Be₄He¹⁷⁺ as a bow tie: a two-sided bound from Temple's inequality, with the next level bounded by Sturmians

An electron moves around these fixed nuclei, with positions (x, y, z) in bohr:
  1: charge 2 at (0, 0, 0)
  2: charge 4 at (0.435, 0.2, 0)
  3: charge 4 at (0.435, −0.2, 0)
  4: charge 4 at (−0.435, 0.2, 0)
  5: charge 4 at (−0.435, −0.2, 0)
E is the ground-state energy. In atomic units, without the constant repulsion between the nuclei, H = −∇²/2 + V, where V is the sum over the nuclei of −(charge)/(distance from the nucleus). Write Δ for ∇².
A variational calculation with many Gaussians gives E ≈ −35.022 (computed). It guides the search, but the proof does not rely on it. The task is to bound E from both sides, without a basis set. Proved bounds are rounded outwards at each step, and the window comes from the printed bounds.

Let E₁ be the next level among states that are even in x, y and z, as the lowest one is. On these states (H − E)(H − E₁) ≥ 0, as no level lies between. For a trial state with mean ⟨H⟩ < E₁ and variance σ² = ⟨H²⟩ − ⟨H⟩², that gives
  ⟨H⟩ − σ²/(E₁ − ⟨H⟩) ≤ E ≤ ⟨H⟩ (Temple's inequality).
E₁ may be replaced by a proved lower bound that is still above ⟨H⟩, but not by a variational estimate, which is too high. So first bound E₁ from below.

Let T = (k² − ∇²)/2. By the Birman–Schwinger principle, H has as many levels below −k²/2 as −kT⁻¹V has eigenvalues above k. For one nucleus of charge Z, that operator's eigenvalues are Z/n, and its eigenfunctions are the Sturmians of shell n, which are hydrogen-like orbitals that all have the exponent k. Keep the shells n ≤ N on each nucleus, and raise its other eigenvalues to Z/(N + 1). In the inner product ⟨f|T|g⟩, that gives
  −kT⁻¹V ≤ C + F,
where the number C is the sum of Z/(N + 1) over the nuclei, and F is the sum of Z(1/n − 1/(N + 1)) times the projection on each shell that is kept. F has finite rank, so its eigenvalues are those of a small matrix of the Sturmians' overlaps. These are polynomials times exponentials, such as (1 + kR) exp(−kR) for two 1s Sturmians a distance R apart. If C plus F's second largest eigenvalue on these states is at most k, then E₁ ≥ −k²/2. Each step tries one more shell on each group of nuclei, up to N = 3, and keeps the best if it gains enough. Here are the smallest such k, rounded up, as shells are added, where N is listed for the groups of nuclei {1} and {2, 3, 4, 5}:
  N | size of the matrix | C | k | F's two largest eigenvalues | −k²/2, rounded down
  1, 1 | 2 | 9.000 | 9.99 | 2.204, 0.984 | −50.0
  2, 1 | 3 | 8.667 | 9.98 | 2.240, 1.306 | −49.9
  1, 2 | 5 | 6.333 | 7.81 | 3.496, 1.467 | −30.5 (kept)
  2, 2 | 6 | 6.000 | 7.69 | 3.665, 1.688 | −29.6
  1, 3 | 11 | 5.000 | 7.29 | 4.456, 2.288 | −26.6 (kept)
  2, 3 | 12 | 4.667 | 7.12 | 4.745, 2.451 | −25.4 (kept)
One more step, not shown, raises the bound by less than 5% of its distance from the computed E, so it is not kept. At k = 7.12, the condition was verified in interval arithmetic, which proves E₁ ≥ −25.4.

Terms that are alike share a coefficient, and are written as sums:
  Σ is over all the nuclei
  Σ_A is over nucleus 1
  Σ_B is over nuclei 2, 3, 4 and 5
  Σ_K is over the pairs (2, 3) and (4, 5), 0.40 apart
  Σ_L is over the pairs (1, 2), (1, 3), (1, 4) and (1, 5), 0.48 apart
  Σ_T is over the triples (1, 2, 3) and (1, 4, 5)
Inside a sum, a, b and d are the electron's distances from the first, second and third nucleus. So |∇a| = 1 and Δa = 2/a, and c = ∇a·∇b is the cosine of the angle between the directions to the two nuclei. Also r² = x² + y² + z².

Now take ψ = P, with P a combination of Slater-like functions, so that Hψ = VP − ΔP/2. The variance is the mean square of Hψ/ψ − ⟨H⟩, the deviation of the local energy. The tables of regions show where that is large, but do not steer the search. Each round scans a fixed list of functions, with exponents and constants sized from the variational calculation, skipping any that are nearly combinations of those in use. Of the candidates that do not raise ⟨H⟩ too far, it keeps the one that gives the least σ². The others shown are sampled afterwards, favouring a low σ² or ⟨H⟩ but leaving out near-ties with the one kept. These rounds are only computed, and the last state is then treated rigorously.

Using the computed E, draw an exponent at random near 0.9√(−2E), and round it. Start with equal orbitals on all the nuclei, P = Σ(exp(−7.3a)).
Then ⟨H⟩ ≈ −32.8 and σ² ≈ 390. Temple's correction is about 390/7.4 ≈ 53.

Round 1. The variance comes from these regions:
  region | probability | share of σ² | mean deviation there
  within 0.1 of nucleus 1 | 3% | 38% | 45
  within 0.1 of nucleus 2, 3, 4 or 5 | 11% | 49% | 26
  in between | 84% | 13% | −5
  over 0.5 from every nucleus | 2% | under 0.5% | −5
Some of the candidates have these Laplacians:
  f = Σ_L(exp(−3.65a − 7.3b)), Δf = Σ_L((−7.3/a − 14.6/b + 13.3225(5 + 4c)) exp(−3.65a − 7.3b)).
  f = Σ_A(exp(−20a)), Δf = Σ_A((400 − 40/a) exp(−20a)).
  f = Σ_L((a − b) exp(−7.3a)), Δf = Σ_L((2/a − 14.6(a − b)/a − 2/b + 14.6(c − 1) + 53.29(a − b)) exp(−7.3a)).
  f = Σ_K(b exp(−7.3a) + a exp(−7.3b)), Δf = Σ_K((2/b − 14.6b/a + 53.29b − 14.6c) exp(−7.3a) + (2/a − 14.6a/b + 53.29a − 14.6c) exp(−7.3b)).
  f = Σ_L((a + b) exp(−3.65a − 3.65b)), Δf = Σ_L((2/a − 7.3(a + b)/a + 2/b − 7.3(a + b)/b − 14.6(1 + c) + 26.645(1 + c)(a + b)) exp(−3.65a − 3.65b)).
  f = Σ_L(ab exp(−5a − 5b)), Δf = Σ_L((2a/b + 2b/a − 10a(2 + c) − 10b(2 + c) + 2c + 50ab(1 + c)) exp(−5a − 5b)).
With the coefficients that minimize σ² for each of the 89 candidates, the results include:
  function | its coefficient | ⟨H⟩ | σ²
  Σ_L(exp(−3.65a − 7.3b)) | 4.7 | −32.82 | 343
  Σ_A(exp(−20a)) | −0.38 | −33.14 | 266
  Σ_T((a + b + d) exp(−2.5a − 2.5b − 2.5d)) | 12 | −34.72 | 14.2
  Σ_L((a − b) exp(−7.3a)) | 0.34 | −32.89 | 271
  Σ_K(b exp(−7.3a) + a exp(−7.3b)) | 1.9 | −32.18 | 350
  Σ_L((a + b) exp(−3.65a − 3.65b)) | 7.8 | −34.34 | 21.0
  Σ_L(ab exp(−5a − 5b)) | 36 | −34.83 | 14.7
Keep Σ_T((a + b + d) exp(−2.5a − 2.5b − 2.5d)). Rounded, P = Σ(exp(−7.3a)) + 12 Σ_T((a + b + d) exp(−2.5a − 2.5b − 2.5d)).
Then ⟨H⟩ ≈ −34.7 and σ² ≈ 14. Temple's correction is about 14/9.3 ≈ 1.5.

Round 2. The variance comes from these regions:
  region | probability | share of σ² | mean deviation there
  within 0.1 of nucleus 1 | 2% | 35% | 10
  within 0.1 of nucleus 2, 3, 4 or 5 | 4% | 19% | −7
  in between | 89% | 42% | −0.1
  over 0.5 from every nucleus | 5% | 4% | 3.3
Some of the candidates have these Laplacians:
  f = Σ_K(exp(−5a − 5b)), Δf = Σ_K((−10/a − 10/b + 50 + 50c) exp(−5a − 5b)).
  f = Σ_L(exp(−7.3b)/(0.3 + a)), Δf = Σ_L((−14.6/(b(0.3 + a)) + 53.29/(0.3 + a) − 2/(a(0.3 + a)²) + 14.6c/(0.3 + a)² + 2/(0.3 + a)³) exp(−7.3b)).
  f = Σ_A(a³ exp(−7.3a)), Δf = Σ_A((12a − 58.4a² + 53.29a³) exp(−7.3a)).
  f = Σ_L(a² exp(−7.3b)), Δf = Σ_L((6 − 14.6a²/b + 53.29a² − 29.2ac) exp(−7.3b)).
  f = Σ_K(exp(−5.84a − 1.46b) + exp(−1.46a − 5.84b)), Δf = Σ_K((−11.68/a − 2.92/b + 2.1316(17 + 8c)) exp(−5.84a − 1.46b) + (−2.92/a − 11.68/b + 2.1316(17 + 8c)) exp(−1.46a − 5.84b)).
  f = Σ_L(exp(−1.46a − 5.84b)), Δf = Σ_L((−2.92/a − 11.68/b + 2.1316(17 + 8c)) exp(−1.46a − 5.84b)).
With the coefficients that minimize σ² for each of the 88 candidates, the results include:
  function | its coefficient | ⟨H⟩ | σ²
  Σ_K(exp(−5a − 5b)) | 6.3 | −34.905 | 7.00
  Σ_L(exp(−7.3b)/(0.3 + a)) | 9.0 | −34.908 | 3.74
  Σ_A(a³ exp(−7.3a)) | −22 | −34.770 | 13.4
  Σ_L(a² exp(−7.3b)) | no gain (meaning under about 1%)
  Σ_K(exp(−5.84a − 1.46b) + exp(−1.46a − 5.84b)) | 5.3 | −34.854 | 3.87
  Σ_L(exp(−1.46a − 5.84b)) | 11 | −34.942 | 2.62
Keep Σ_L(exp(−1.46a − 5.84b)). Rounded, P = Σ(exp(−7.3a)) + 34 Σ_T((a + b + d) exp(−2.5a − 2.5b − 2.5d)) + 11 Σ_L(exp(−1.46a − 5.84b)).
Then ⟨H⟩ ≈ −34.94 and σ² ≈ 2.6. Temple's correction is about 2.6/9.5 ≈ 0.27.

Round 3. The variance comes from these regions:
  region | probability | share of σ² | mean deviation there
  within 0.1 of nucleus 1 | 2% | 2% | −1.7
  within 0.1 of nucleus 2, 3, 4 or 5 | 5% | 8% | −0.8
  in between | 89% | 79% | within ±0.05
  over 0.5 from every nucleus | 4% | 11% | 2.5
Some of the candidates have these Laplacians:
  f = Σ_B(exp(−7.3a)/(0.3 + a)), Δf = Σ_B((−14.6/(a(0.3 + a)) + 53.29/(0.3 + a) − 2/(a(0.3 + a)²) + 14.6/(0.3 + a)² + 2/(0.3 + a)³) exp(−7.3a)).
  f = Σ_B(a exp(−10a)), Δf = Σ_B((2/a − 40 + 100a) exp(−10a)).
  f = Σ_K((a + b)² exp(−3.65a − 3.65b)), Δf = Σ_K((4(a + b)/a − 7.3(a + b)²/a + 4(a + b)/b − 7.3(a + b)²/b + 4(1 + c) − 29.2(1 + c)(a + b) + 26.645(1 + c)(a + b)²) exp(−3.65a − 3.65b)).
With the coefficients that minimize σ² for each of the 87 candidates, the results include:
  function | its coefficient | ⟨H⟩ | σ²
  Σ_B(exp(−7.3a)/(0.3 + a)) | −0.15 | −34.951 | 2.44
  Σ_B(a exp(−10a)) | 2.1 | −34.945 | 2.49
  Σ_K((a + b)² exp(−3.65a − 3.65b)) | −18 | −35.001 | 0.860
  Σ_K(b exp(−7.3a) + a exp(−7.3b)) | −3.0 | −34.996 | 1.26
Keep Σ_K((a + b)² exp(−3.65a − 3.65b)). Rounded, P = Σ(exp(−7.3a)) + 50 Σ_T((a + b + d) exp(−2.5a − 2.5b − 2.5d)) + 12 Σ_L(exp(−1.46a − 5.84b)) − 18 Σ_K((a + b)² exp(−3.65a − 3.65b)).
Then ⟨H⟩ ≈ −35.002 and σ² ≈ 0.88. Temple's correction is about 0.88/9.6 ≈ 0.092.

Round 4. The variance comes from these regions:
  region | probability | share of σ² | mean deviation there
  within 0.1 of nucleus 1 | 2% | 1% | −0.1
  within 0.1 of nucleus 2, 3, 4 or 5 | 5% | 12% | 0.1
  in between | 90% | 74% | within ±0.05
  over 0.5 from every nucleus | 3% | 13% | −0.3
Some of the candidates have these Laplacians:
  f = Σ_B(a exp(−7.3a)), Δf = Σ_B((2/a − 29.2 + 53.29a) exp(−7.3a)).
  f = Σ_L(exp(−7.3a)/(1 + b)), Δf = Σ_L((−14.6/(a(1 + b)) + 53.29/(1 + b) − 2/(b(1 + b)²) + 14.6c/(1 + b)² + 2/(1 + b)³) exp(−7.3a)).
  f = Σ_K(exp(−7.3a − 3.65b) + exp(−3.65a − 7.3b)), Δf = Σ_K((−14.6/a − 7.3/b + 13.3225(5 + 4c)) exp(−7.3a − 3.65b) + (−7.3/a − 14.6/b + 13.3225(5 + 4c)) exp(−3.65a − 7.3b)).
  f = Σ_B(exp(−20a)), Δf = Σ_B((400 − 40/a) exp(−20a)).
  f = Σ_L((a² − b²) exp(−20a)), Δf = Σ_L((−120a + 40b²/a + 400a² − 400b² + 80bc) exp(−20a)).
With the coefficients that minimize σ² for each of the 86 candidates, the results include:
  function | its coefficient | ⟨H⟩ | σ²
  Σ_B(a exp(−7.3a)) | 1.4 | −35.004 | 0.825
  Σ_K(exp(−5a − 5b)) | 6.1 | −35.012 | 0.434
  Σ_L(exp(−7.3a)/(1 + b)) | no gain
  Σ_K(exp(−7.3a − 3.65b) + exp(−3.65a − 7.3b)) | 3.3 | −35.009 | 0.522
  Σ_B(exp(−20a)) | −0.070 | −35.003 | 0.845
  Σ_L((a² − b²) exp(−20a)) | no gain
Keep Σ_K(exp(−5a − 5b)). Rounded, P = Σ(exp(−7.3a)) + 44 Σ_T((a + b + d) exp(−2.5a − 2.5b − 2.5d)) + 10 Σ_L(exp(−1.46a − 5.84b)) − 12 Σ_K((a + b)² exp(−3.65a − 3.65b)) + 6 Σ_K(exp(−5a − 5b)).
Then ⟨H⟩ ≈ −35.012 and σ² ≈ 0.44. Temple's correction is about 0.44/9.6 ≈ 0.046.

Round 5. The variance comes from these regions:
  region | probability | share of σ² | mean deviation there
  within 0.1 of nucleus 1 | 2% | 2% | −0.6
  within 0.1 of nucleus 2, 3, 4 or 5 | 6% | 10% | 0.1
  in between | 89% | 77% | within ±0.05
  over 0.5 from every nucleus | 3% | 11% | 0.4
Some of the candidates have these Laplacians:
  f = Σ_L(ab exp(−10a − 10b)), Δf = Σ_L((2a/b + 2b/a − 20a(2 + c) − 20b(2 + c) + 2c + 200ab(1 + c)) exp(−10a − 10b)).
  f = Σ_L(exp(−5a − 5b)), Δf = Σ_L((−10/a − 10/b + 50 + 50c) exp(−5a − 5b)).
  f = Σ_L(exp(−5.84a − 1.46b)), Δf = Σ_L((−11.68/a − 2.92/b + 2.1316(17 + 8c)) exp(−5.84a − 1.46b)).
  f = Σ_A(a exp(−20a)), Δf = Σ_A((2/a − 80 + 400a) exp(−20a)).
With the coefficients that minimize σ² for each of the 85 candidates, the results include:
  function | its coefficient | ⟨H⟩ | σ²
  Σ_L(ab exp(−10a − 10b)) | 220 | −35.0171 | 0.256
  Σ_L(exp(−5a − 5b)) | 2.1 | −35.0146 | 0.379
  Σ_T(exp(−2.5a − 2.5b − 2.5d)) | 5.1 | −35.0153 | 0.335
  Σ_L(exp(−5.84a − 1.46b)) | 0.87 | −35.0142 | 0.395
  Σ_B(a exp(−7.3a)) | 0.90 | −35.0126 | 0.418
  Σ_A(a exp(−20a)) | 1.2 | −35.0124 | 0.426
Keep Σ_L(ab exp(−10a − 10b)). Rounded, P = Σ(exp(−7.3a)) + 27 Σ_T((a + b + d) exp(−2.5a − 2.5b − 2.5d)) + 5.5 Σ_L(exp(−1.46a − 5.84b)) − 7 Σ_K((a + b)² exp(−3.65a − 3.65b)) + 4 Σ_K(exp(−5a − 5b)) + 220 Σ_L(ab exp(−10a − 10b)).
Then ⟨H⟩ ≈ −35.017 and σ² ≈ 0.26. Temple's correction is about 0.26/9.6 ≈ 0.027.

Round 6. The variance comes from these regions:
  region | probability | share of σ² | mean deviation there
  within 0.1 of nucleus 1 | 2% | 10% | 0.7
  within 0.1 of nucleus 2, 3, 4 or 5 | 6% | 4% | 0.12
  in between | 89% | 71% | −0.04
  over 0.5 from every nucleus | 3% | 15% | 0.4
Some of the candidates have these Laplacians:
  f = z² exp(−7.3√(0.3 + r²))/(0.3 + r²), Δf = (2/(0.3 + r²) − 51.1z²/((0.3 + r²)√(0.3 + r²)) − 14z²/(0.3 + r²)² + 53.29r²z²/(0.3 + r²)² + 36.5r²z²/((0.3 + r²)²√(0.3 + r²)) + 8r²z²/(0.3 + r²)³) exp(−7.3√(0.3 + r²)).
  f = Σ_L(exp(−7.3a)/(0.3 + b)), Δf = Σ_L((−14.6/(a(0.3 + b)) + 53.29/(0.3 + b) − 2/(b(0.3 + b)²) + 14.6c/(0.3 + b)² + 2/(0.3 + b)³) exp(−7.3a)).
  f = Σ_L(exp(−10a − 10b)), Δf = Σ_L((−20/a − 20/b + 200 + 200c) exp(−10a − 10b)).
  f = r² exp(−7.3√(0.3 + r²)), Δf = (6 + 53.29r⁴/(0.3 + r²) + 7.3r⁴/((0.3 + r²)√(0.3 + r²)) − 51.1r²/√(0.3 + r²)) exp(−7.3√(0.3 + r²)).
With the coefficients that minimize σ² for each of the 84 candidates, the results include:
  function | its coefficient | ⟨H⟩ | σ²
  z² exp(−7.3√(0.3 + r²))/(0.3 + r²) | −25 | −35.0184 | 0.228
  Σ_L(a² exp(−7.3b)) | 0.25 | −35.0172 | 0.252
  Σ_A(a exp(−20a)) | −2.5 | −35.0180 | 0.204
  Σ_L(exp(−7.3a)/(0.3 + b)) | 0.036 | −35.0173 | 0.250
  Σ_L(exp(−10a − 10b)) | 1.5 | −35.0172 | 0.252
  r² exp(−7.3√(0.3 + r²)) | −53 | −35.0187 | 0.218
Keep Σ_A(a exp(−20a)). Rounded, P = Σ(exp(−7.3a)) + 24 Σ_T((a + b + d) exp(−2.5a − 2.5b − 2.5d)) + 4.85 Σ_L(exp(−1.46a − 5.84b)) − 5.8 Σ_K((a + b)² exp(−3.65a − 3.65b)) + 4 Σ_K(exp(−5a − 5b)) + 300 Σ_L(ab exp(−10a − 10b)) − 2.5 Σ_A(a exp(−20a)).
Then ⟨H⟩ ≈ −35.018 and σ² ≈ 0.21. Temple's correction is about 0.21/9.6 ≈ 0.022.

Round 7. The variance comes from these regions:
  region | probability | share of σ² | mean deviation there
  within 0.1 of nucleus 1 | 2% | 3% | within ±0.05
  within 0.1 of nucleus 2, 3, 4 or 5 | 6% | 3% | 0.17
  in between | 89% | 78% | −0.03
  over 0.5 from every nucleus | 3% | 16% | 0.5
Some of the candidates have these Laplacians:
  f = y² exp(−7.3√(0.1 + r²))/(0.1 + r²), Δf = (2/(0.1 + r²) − 51.1y²/((0.1 + r²)√(0.1 + r²)) − 14y²/(0.1 + r²)² + 53.29r²y²/(0.1 + r²)² + 36.5r²y²/((0.1 + r²)²√(0.1 + r²)) + 8r²y²/(0.1 + r²)³) exp(−7.3√(0.1 + r²)).
  f = Σ_B(a² exp(−7.3a)), Δf = Σ_B((6 − 43.8a + 53.29a²) exp(−7.3a)).
With the coefficients that minimize σ² for each of the 82 candidates, the results include:
  function | its coefficient | ⟨H⟩ | σ²
  r² exp(−7.3√(0.3 + r²)) | −42 | −35.0192 | 0.175
  y² exp(−7.3√(0.1 + r²))/(0.1 + r²) | 2.0 | −35.0186 | 0.187
  Σ_A(a³ exp(−7.3a)) | −13 | −35.0190 | 0.184
  Σ_L(ab exp(−5a − 5b)) | 5.3 | −35.0183 | 0.194
  Σ_B(a² exp(−7.3a)) | no gain
Keep r² exp(−7.3√(0.3 + r²)). Rounded, P = Σ(exp(−7.3a)) + 26 Σ_T((a + b + d) exp(−2.5a − 2.5b − 2.5d)) + 5.21 Σ_L(exp(−1.46a − 5.84b)) − 5 Σ_K((a + b)² exp(−3.65a − 3.65b)) + 5 Σ_K(exp(−5a − 5b)) + 270 Σ_L(ab exp(−10a − 10b)) − 2.4 Σ_A(a exp(−20a)) − 42r² exp(−7.3√(0.3 + r²)).
Then ⟨H⟩ ≈ −35.019 and σ² ≈ 0.18. Temple's correction is about 0.18/9.6 ≈ 0.019.
One more round still finds a gain, but only seven rounds were planned, so stop here.

For the last state kept, integration with interval arithmetic on boxes, with separate bounds at the nuclei and far away, gives −35.0206 ≤ ⟨H⟩ ≤ −35.0174 and σ² ≤ 0.180. Temple's correction is at most 0.180/9.61 ≤ 0.0188, which proves −35.0394 ≤ E ≤ −35.0174, a window of 0.022.